A few dressed operators in place of all of T1 and T2: 8 electrons in 7 orbitals of the molecule CNCC#N

The molecule C₃H₆N₂ (SMILES CNCC#N, with its heavy atoms numbered from the left). Bond lengths in Å: C3–C4 1.45; C4–N5 1.14. We keep 8 electrons in 7 localized RHF/6-31G orbitals, and freeze the other 30. Filled in the mean field: 1 = σ(C3–C4), 2 = sp(N5), 3 = π(C4–N5), 4 = π′(C4–N5). Empty: 5 = π*(C4–N5), 6 = π*′(C4–N5), 7 = σ*(C3–C4).

H = Σ h_pq E_pq + ½ Σ (pq|rs)(E_pq E_rs − δ_qr E_ps), where E_pq = a_p†a_q + b_p†b_q, and a and b annihilate up and down electrons. Our bounds are for this finite model, defined by these rounded integrals, with h_pq = h_qp, (pq|rs) = (qp|rs) = (rs|pq) and all others zero. Repulsion integrals under 4 were replaced by their mean field. All energies are in millihartree.
h11 = −3556, h22 = −3721, h33 = −3615, h44 = −3620, h55 = −3328, h66 = −3313, h77 = −2387, h12 = 42, h13 = 4, h14 = −2, h17 = 411, h27 = 68, h35 = 177, h46 = 175, h56 = −1, h57 = −4, h67 = −8
(11|11) = 714, (11|22) = 247, (11|33) = 383, (11|44) = 378, (11|55) = 428, (11|66) = 432, (11|77) = 661, (22|22) = 766, (22|33) = 482, (22|44) = 488, (22|55) = 504, (22|66) = 498, (22|77) = 239, (33|33) = 521, (33|44) = 480, (33|55) = 530, (33|66) = 489, (33|77) = 364, (44|44) = 524, (44|55) = 492, (44|66) = 529, (44|77) = 360, (55|55) = 563, (55|66) = 517, (55|77) = 407, (66|66) = 560, (66|77) = 412, (77|77) = 671
(13|13) = 22, (14|14) = 21, (15|15) = 34, (16|16) = 34, (17|17) = 153, (23|23) = 42, (24|24) = 44, (25|25) = 57, (26|26) = 56, (34|34) = 21, (35|35) = 159, (36|36) = 16, (37|37) = 13, (45|45) = 16, (46|46) = 158, (47|47) = 13, (56|56) = 22, (57|57) = 25, (67|67) = 26
(11|12) = 8, (11|17) = −27, (11|27) = 11, (11|35) = 123, (11|46) = 122, (22|12) = −5, (22|17) = −43, (22|27) = −31, (22|35) = −172, (22|46) = −172, (33|12) = −5, (33|17) = −82, (33|27) = −13, (33|35) = −32, (33|46) = −29, (44|12) = −5, (44|17) = −82, (44|27) = −14, (44|35) = −33, (44|46) = −38, (55|12) = −5, (55|17) = −96, (55|27) = −13, (55|35) = −22, (55|46) = −21, (66|12) = −5, (66|17) = −95, (66|27) = −13, (66|35) = −16, (66|46) = −17, (77|12) = 9, (77|17) = 13, (77|27) = 12, (77|35) = 113, (77|46) = 112
(12|17) = 6, (13|15) = 26, (13|25) = −4, (13|37) = −15, (13|57) = −22, (14|16) = 25, (14|26) = −4, (14|47) = −15, (14|67) = −21, (15|25) = −11, (15|37) = −20, (15|57) = −27, (16|26) = −11, (16|47) = −19, (16|67) = −28, (17|27) = 8, (17|35) = −37, (17|46) = −37, (23|25) = −46, (24|26) = −46, (25|37) = 5, (25|57) = 4, (26|47) = 5, (26|67) = 5, (27|35) = 13, (27|46) = 13, (34|56) = 19, (35|46) = 128, (36|45) = 16, (37|57) = 17, (47|67) = 17

Can we bound the energy E of the lowest singlet to within 1 with a few well-chosen sums of cubic operators? The variational 2-RDM (two-electron reduced density matrix) lower bound, or bootstrap, is a semidefinite program. Its unknowns are the one- and two-body moments (expectation values), and it minimizes ⟨H⟩ under conditions that the true state meets. The moments that it finds, the minimizer, need not be those of any state. They can be taken real, and averaged over spin rotations. We start with the sum rules ⟨N⟩ = 8, ⟨E_pq N⟩ = 8⟨E_pq⟩ and ⟨S²⟩ = 0, and with ⟨O†O⟩ ≥ 0 for every O that removes two electrons (the P condition), adds two (Q) or moves one (G). The three-index conditions T1 and T2 are large, so we impose them only on a few chosen operators, such as eigenvectors of their matrices at the current minimizer. Each can give a separate inequality, or a row of a small matrix, which covers their combinations too. At each step we try further conditions, shortlist them by their results, and from that list keep the cheapest that meets the target, or else the cheapest that gains at least three quarters as much as the best.

For orbital 1, say, α1 = a1†a1, β1 = b1†b1, α1′ = 1 − α1, n1 = E11, m1 = 2 − n1, S1 is its spin, and z1 projects on zero occupation. A configuration lists the number of electrons in each orbital. The upper bound comes from a truncated configuration-interaction (CI) trial state, here multireference CISD (up to two electrons moved from 2222000, 2211110 or 2202200), at −17067.22. Its main configurations, with their weights rounded down, are 2222000 93.1%, 2211110 2.2%, 2202200 1.6%, 2220020 1.5%, 0222002 0.45%, 2200220 0.15%. We build several such states with the help of full CI, which is affordable here, and pick one with a small error. Full CI also guides the search, by showing how much is left to gain. Numbers are computed in floating point unless they are called proved. Proved bounds are rounded outwards. Unproved energies and gains can be off by 1 in their last digit, as we round them so that they add up. Working uses the printed numbers, an expectation value given without working uses the unrounded moments, and a 0 may be a small number rounded.

Step 1. P, Q and G give −17075.94, which leaves a gap of 8.72. We show a few of the moments, rounded, in units of 10⁻⁴. We mostly pick ones that differ a lot from the trial state's, or that a test below depends on.
moment | meaning | trial state | minimizer
z1 | σ(C3–C4) empty | 52 | 82
m1n5 | holes in σ(C3–C4) times electrons in π*(C4–N5) | 34 | 150
m1n6 | holes in σ(C3–C4) times electrons in π*′(C4–N5) | 28 | 150
n5n6 | electrons in π*(C4–N5) times electrons in π*′(C4–N5) | 296 | 482
E71² | a pair from σ(C3–C4) to σ*(C3–C4) | −1362 | −1589
E31E75 | electrons from σ(C3–C4) to π(C4–N5) and from π*(C4–N5) to σ*(C3–C4) | 194 | 274
E53E64 | electrons from π(C4–N5) to π*(C4–N5) and from π′(C4–N5) to π*′(C4–N5) | −2860 | −3183
Against the trial state, the minimizer changes the terms of H that move no electrons by +12.9. Among the others, it saves most on moving two electrons from π(C4–N5) and π′(C4–N5) to π*(C4–N5) and π*′(C4–N5) (−8.5), then a pair from σ(C3–C4) to σ*(C3–C4) (−3.5).
With K = n5 + n6 + n7 electrons excited, ⟨K(K − 1)⟩/⟨K⟩ would be 1 for double excitations alone. It is 1.11 in the trial state and 1.47 in the minimizer, whose excitations come in larger bunches.

Erdahl's T1 condition is ⟨O†O + OO†⟩ ≥ 0 for any sum O of products of three annihilators. The three-body terms cancel. T2 is like T1, but for products of a creator followed by two annihilators.
We count one eigenvector for each spin multiplet, and mark the quartets with a star. T1's lowest eigenvalues are −51, −51, −38, −38, −33, −33, −31, −21, −19, −18, −17, −17, −14. T2's lowest eigenvalues are −69, −68, −61, −61, −49, −49, −48, −47, −46, −45, −44, −43, −40.

To find the numbered tests, we scan thousands of simple three-index inequalities at the minimizer, and pick a few that it breaks, favouring short ones with a large estimated gain.

(1) This tests the amplitude for moving two electrons from σ(C3–C4) and π*(C4–N5) to π(C4–N5) and σ*(C3–C4) with the T2 operators u = b1†a1a7, v = b3†a1a5 and w = b4†a1a6, writing (u,v) for ⟨u†v + vu†⟩.
(u,u) = ⟨α1β1′α7 + α1′β1α7′⟩ = ⟨α1′ − α1′β1′ − α1′α7 + β1′α7⟩ = 85 − 82 − 79 + 78 = 2
(v,v) = ⟨α1β3′α5 + α1′β3α5′⟩ = ⟨α1′ − α1′β3′ − α1′α5 + β3′α5⟩ = 85 − 29 − 36 + 225 = 245
(w,w) = ⟨α1β4′α6 + α1′β4α6′⟩ = ⟨α1′ − α1′β4′ − α1′α6 + β4′α6⟩ = 85 − 28 − 35 + 217 = 239
(u,v) = ⟨−a7†b3†b1a5⟩ = −63
(u,w) = ⟨−a7†b4†b1a6⟩ = −57
(v,w) = ⟨−a6†b3†b4a5⟩ = 99
For O = 8u + v + w, (O,O) = 64(2) + 245 + 239 + 16(−63) + 16(−57) + 2(99) = −1110, which is impossible. The trial state gives 261.

T2′ extends T2 by letting each of its two squares add its own single annihilators, on any of the same orbitals, to O. Three sets in braces give the orbitals for each of O's three factors. Hastings's perturbative operators are [T, a_p] for empty p and [T†, a_p] for filled p, where T = ½ Σ (pi|qj) E_pi E_qj/(ε_i + ε_j − ε_p − ε_q), over filled i, j and empty p, q, has the double excitations of first-order perturbation theory, and ε is the diagonal of the Fock matrix.
A condition's cost is its number of Lagrange multipliers: one for an equation or inequality, and r(r + 1)/2 for each spin block with r rows, which makes 3724 for P, Q and G. Its gain is the rise in the bound when we add it and solve again.
To search for good orbitals for a type of condition, we estimate the gains of many choices, solve with up to three of the most promising, and list the best. Other candidates may just take the orbitals of a numbered test. In all we solve with 14 conditions, and list 12.
condition | cost | gain
lowest T1 eigenvector | 1 | 0.33
lowest T2 eigenvector | 1 | 0.49
(1) with any coefficients | 6 | 0.89
11 lowest T1 eigenvectors as separate inequalities | 11 | 1.55
11 lowest T2 eigenvectors as separate inequalities | 11 | 2.07
22 lowest T2 eigenvectors as separate inequalities | 22 | 2.10
11 lowest T1 eigenvectors as one matrix | 66 | 1.88
11 lowest T2 eigenvectors as one matrix | 66 | 2.38
22 lowest T1 eigenvectors as one matrix | 196 | 2.65
T2 on {1,3,4}†{1}{5,6,7} | 216 | 0.94
T2′ on the commutators [H, a_p] | 231 | 0.00
T2′ on the perturbative operators | 231 | 1.05
We keep the 11 lowest T2 eigenvectors as separate inequalities, and the gap falls to 6.65.

Step 2.
moment | meaning | trial state | minimizer
m1n7 | holes in σ(C3–C4) times electrons in σ*(C3–C4) | 220 | 272
m3n7 | holes in π(C4–N5) times electrons in σ*(C3–C4) | 25 | 69
S3·S4 | spin correlation of π(C4–N5) and π′(C4–N5) | −75 | −102
S5·S6 | spin correlation of π*(C4–N5) and π*′(C4–N5) | −75 | −105
E53E64 | electrons from π(C4–N5) to π*(C4–N5) and from π′(C4–N5) to π*′(C4–N5) | −2860 | −3122

T1's lowest eigenvalues are −25, −24, −21, −21, −18, −17, −16, −15, −15, −12, −12, −11, −9.9. T2's lowest eigenvalues are −41, −38, −37, −34, −33, −32, −32, −30, −27, −27, −27, −26, −25. The lowest eigenvector of T2 begins 0.44 b6†b6b4 + 0.29 a6†a6b4 + 0.26 a3†a5b4 + 0.24 b3†b5b4 − 0.18 b2†b6b2. These terms carry 44% of its weight, and on their own give ⟨O†O + OO†⟩ = 519, so the small terms are what makes it negative.

(2) This tests a diagonal element of T1 on σ(C3–C4), π(C4–N5) and σ*(C3–C4), with u = a1a3b7.
(u,u) = ⟨α1α3β7 + α1′α3′β7′⟩ = ⟨β7 + α1′α3′ − α1′β7 − α3′β7⟩ = 70 + 8 − 68 − 20 = −10, which is impossible. The trial state gives 5.3. Mixing in 10/15.3 ≈ 65% of the trial state would repair it, so alone it can close at most that much of the gap.

Eigenvectors halfway to the trial state are taken at the mean of its moments and the minimizer's.
We solve with 11 conditions, and list 10.
condition | cost | gain
lowest T1 eigenvector | 1 | 0.34
(2) alone | 1 | 0.05
11 lowest T1 eigenvectors as separate inequalities | 11 | 0.85
11 lowest T2 eigenvectors as separate inequalities | 11 | 1.17
11 lowest T2 eigenvectors halfway to the trial state as one matrix | 56 | 1.48
11 lowest T1 eigenvectors as one matrix | 66 | 1.12
11 lowest T2 eigenvectors as one matrix | 66 | 1.31
22 lowest T1 eigenvectors as one matrix | 168 | 1.26
T1 on {7}{1,3,4,5}{1,3,4,7} | 211 | 0.56
11 lowest T2 eigenvectors in one matrix with those kept | 253 | 1.67
We keep the 11 lowest T2 eigenvectors halfway to the trial state as one matrix, and the gap falls to 5.17.

Step 3.
moment | meaning | trial state | minimizer
n5 | electrons in π*(C4–N5) | 653 | 719
n6 | electrons in π*′(C4–N5) | 629 | 705
m1n7 | holes in σ(C3–C4) times electrons in σ*(C3–C4) | 220 | 248
E31² | a pair from σ(C3–C4) to π(C4–N5) | 46 | 68
E53E64 | electrons from π(C4–N5) to π*(C4–N5) and from π′(C4–N5) to π*′(C4–N5) | −2860 | −3036

T1's lowest eigenvalues are −23, −21, −18, −17, −16, −14, −13, −12, −11, −9.4, −7.4, −6.8, −6.5*. T2's lowest eigenvalues are −29, −29, −27, −26, −25, −24, −23, −22, −22, −22*, −21, −20, −20.

(3) This tests the amplitude for moving a pair from σ(C3–C4) to π(C4–N5) with the T1 operators u = a1b1a7, v = a3b3a7 and w = a4b4a7.
(u,u) = ⟨α1β1α7 + α1′β1′α7′⟩ = ⟨α7 + α1′β1′ − α1′α7 − β1′α7⟩ = 65 + 60 − 62 − 62 = 1
(v,v) = ⟨α3β3α7 + α3′β3′α7′⟩ = ⟨α7 + α3′β3′ − α3′α7 − β3′α7⟩ = 65 + 197 − 10 − 11 = 241
(w,w) = ⟨α4β4α7 + α4′β4′α7′⟩ = ⟨α7 + α4′β4′ − α4′α7 − β4′α7⟩ = 65 + 191 − 8 − 9 = 239
(u,v) = ⟨a3†b3†b1a1⟩ = 34
(u,w) = ⟨a4†b4†b1a1⟩ = 31
(v,w) = ⟨a4†b4†b3a3⟩ = 40
For O = 10u − v − w, (O,O) = 100(1) + 241 + 239 − 20(34) − 20(31) + 2(40) = −640, which is impossible. The trial state gives 227. So alone it can close at most 640/867 ≈ 74% of the gap.

We solve with 12 conditions, and list 10.
condition | cost | gain
lowest T1 eigenvector | 1 | 0.13
lowest T2 eigenvector | 1 | 0.12
(3) alone | 1 | 0.09
11 lowest T1 eigenvectors as separate inequalities | 11 | 0.36
11 lowest T2 eigenvectors as separate inequalities | 11 | 0.35
11 lowest T1 eigenvectors halfway to the trial state as one matrix | 56 | 0.73
11 lowest T2 eigenvectors as one matrix | 56 | 0.54
11 lowest T1 eigenvectors as one matrix | 66 | 0.59
T2 on {1,3,5,7}†{7}{1,3,5} | 378 | 0.07
11 lowest T2 eigenvectors in one matrix with those kept | 499 | 1.13
We keep the 11 lowest T2 eigenvectors in one matrix with those kept, and the gap falls to 4.04.

Step 4. The unit is now 10⁻⁵.
moment | meaning | trial state | minimizer
z2 | sp(N5) empty | 302 | 406
m1m2 | holes in σ(C3–C4) times holes in sp(N5) | 29 | 610
m1n6 | holes in σ(C3–C4) times electrons in π*′(C4–N5) | 285 | 818
E62E24 | electrons from sp(N5) to π*′(C4–N5) and from π′(C4–N5) to sp(N5) | −53 | 11
E63E54 | electrons from π(C4–N5) to π*′(C4–N5) and from π′(C4–N5) to π*(C4–N5) | 5468 | 8190
Against the trial state, the minimizer changes the terms of H that move no electrons by +4.1. Among the others, it saves most on moving two electrons from π(C4–N5) and π′(C4–N5) to π*(C4–N5) and π*′(C4–N5) (−4.9).

T1's lowest eigenvalues are −150, −123, −115, −90, −84, −79, −74, −68, −61, −49*, −45, −36, −29*. T2's lowest eigenvalues are −186, −178, −167, −164, −160, −155, −151, −147, −145, −138, −136, −132, −130. The lowest eigenvector of T2 begins 0.46 a2†b1a1 − 0.37 a2†b2a2 + 0.30 a1†b2a1 + 0.27 b1†b2b1 − 0.25 a7†a7b2. These terms carry 57% of its weight, and on their own give ⟨O†O + OO†⟩ = 4081.

(4) This tests the amplitude for moving an electron from π′(C4–N5) to π*′(C4–N5) with the T2′ operators u = b2†a2b6, v = α2′a4 and w = β2′a4.
(u,u) = ⟨α2β2′β6 + α2′β2β6′⟩ = ⟨α2′ − α2′β2′ − α2′β6 + β2′β6⟩ = 430 − 406 − 279 + 261 = 6
(v,v) = ⟨α2′α4 + α2′α4′⟩ = ⟨α2′⟩ = 430
(w,w) = ⟨β2′α4 + β2′α4′⟩ = ⟨β2′⟩ = 430
(u,v) = ⟨−a2†b6†b2a4⟩ = −28
(u,w) = ⟨a2†b6†b2a4⟩ = 28
(v,w) = ⟨α2′β2′⟩ = 406
For O = 2u + v − w, (O,O) = 4(6) + 430 + 430 + 4(−28) − 4(28) − 2(406) = −152, which is impossible. The trial state gives 148.

We solve with 12 conditions, and list 10.
condition | cost | gain
(4) with any coefficients | 6 | 0.02
11 lowest T1 eigenvectors as separate inequalities | 11 | 0.26
11 lowest T2 eigenvectors as separate inequalities | 11 | 0.34
21 lowest T1 eigenvectors as separate inequalities | 21 | 0.26
11 lowest T1 eigenvectors halfway to the trial state as one matrix | 48 | 0.51
11 lowest T1 eigenvectors as one matrix | 56 | 0.41
11 lowest T2 eigenvectors as one matrix | 66 | 0.45
11 lowest T2 eigenvectors halfway to the trial state as one matrix | 66 | 0.72
T1 on {5,7}{1,3,6}{1,3,6,7} | 423 | 0.23
11 lowest T2 eigenvectors in one matrix with those kept | 906 | 0.71
We keep the 11 lowest T2 eigenvectors halfway to the trial state as one matrix, and the gap falls to 3.32.

Step 5. The unit is now 10⁻⁴.
moment | meaning | trial state | minimizer
m1n5 | holes in σ(C3–C4) times electrons in π*(C4–N5) | 34 | 67
S3·S5 | spin correlation of π(C4–N5) and π*(C4–N5) | −146 | −161
S4·S6 | spin correlation of π′(C4–N5) and π*′(C4–N5) | −148 | −162
E71² | a pair from σ(C3–C4) to σ*(C3–C4) | −1362 | −1441
E63E54 | electrons from π(C4–N5) to π*′(C4–N5) and from π′(C4–N5) to π*(C4–N5) | 547 | 852

T1's lowest eigenvalues are −9.8, −9.3, −7.9, −6.5, −5.4, −4.8, −4.1, −3.7, −3.3*, −2.9*, −2.8, −2.5, −1.3. T2's lowest eigenvalues are −15, −14, −13, −13, −12, −12, −11, −11, −11, −10, −10, −9.9, −9.6. The lowest eigenvector of T2 begins 0.32 b1†b6b4 + 0.28 b5†b5b3 − 0.19 b2†b6b4 + 0.17 a1†b6a4 + 0.16 b1†b5b3. These terms carry 27% of its weight, and on their own give ⟨O†O + OO†⟩ = 33.

We solve with 11 conditions, and list 9.
condition | cost | gain
lowest T1 eigenvector | 1 | 0.03
11 lowest T1 eigenvectors as separate inequalities | 11 | 0.10
11 lowest T2 eigenvectors as separate inequalities | 11 | 0.14
11 lowest T1 eigenvectors as one matrix | 48 | 0.13
11 lowest T2 eigenvectors halfway to the trial state as one matrix | 56 | 0.29
11 lowest T2 eigenvectors as one matrix | 66 | 0.21
16 lowest T1 eigenvectors as one matrix | 97 | 0.15
T1 on {1,7}{4,6}{1,2,7} | 157 | 0.04
11 lowest T2 eigenvectors in one matrix with those kept | 1434 | 0.58
We keep the 11 lowest T2 eigenvectors in one matrix with those kept, and the gap falls to 2.74.

Step 6.
moment | meaning | trial state | minimizer
n6 | electrons in π*′(C4–N5) | 629 | 676
S3·S4 | spin correlation of π(C4–N5) and π′(C4–N5) | −75 | −93
S5·S6 | spin correlation of π*(C4–N5) and π*′(C4–N5) | −75 | −92
E71² | a pair from σ(C3–C4) to σ*(C3–C4) | −1362 | −1431
E53E64 | electrons from π(C4–N5) to π*(C4–N5) and from π′(C4–N5) to π*′(C4–N5) | −2860 | −2991

T1's lowest eigenvalues are −5.4, −4.9, −3.3, −2.8, −2.3, −2.0, −1.9, −1.3*, −1.1, −0.8, −0.2, −0.1*. T2's lowest eigenvalues are −8.4, −7.3, −6.8, −6.1, −5.7, −5.2, −5.1, −5.0, −4.9, −4.5, −4.4, −4.4, −4.1. The lowest eigenvector of T2 begins 0.39 a2†a4b2 − 0.28 b4†b6b2 − 0.23 a2†b4a2 + 0.22 a6†b6a6 + 0.20 a2†a6b2. These terms carry 37% of its weight, and on their own give ⟨O†O + OO†⟩ = 568.

condition | cost | gain
lowest T1 eigenvector | 1 | 0.03
11 lowest T1 eigenvectors as separate inequalities | 11 | 0.07
11 lowest T2 eigenvectors as separate inequalities | 11 | 0.11
5 lowest T1 eigenvectors halfway to the trial state as one matrix | 15 | 0.10
11 lowest T1 eigenvectors as one matrix | 56 | 0.10
11 lowest T2 eigenvectors halfway to the trial state as one matrix | 56 | 0.22
11 lowest T2 eigenvectors as one matrix | 66 | 0.14
11 lowest T2 eigenvectors in one matrix with those kept | 2083 | 0.31
We keep the 11 lowest T2 eigenvectors in one matrix with those kept, and the gap falls to 2.43.

We stop here, at our limit of six steps.

These six additions cost 4149, and fall short of the target. Leaving out each addition in turn would lose 0.00, 0.00, 0.00, 0.00, 0.00 and 0.31. For comparison, P, Q and G would leave 3.76 with all of T1 at a cost of 6958, or 1.32 with all of T2′ at a cost of 74781.

For the conditions that we kept, the Lagrange multipliers write H as a constant plus terms with nonnegative expectation values (a sum-of-squares certificate, too long to print). Rounding them and the trial state, checking in exact arithmetic and rounding the result outwards proves −17069.66 ≤ E ≤ −17067.22.
Evaluating the certificate in the trial state shows where the remaining gap is, rounded so as to add up: 0.08 in P, 0.16 in Q, 0.92 in G, 0.07 in step 5's addition and 1.20 in step 6's addition. The other conditions have under 0.01 each. Full CI gives −17067.73, so 0.51 of the gap is the trial state's own error.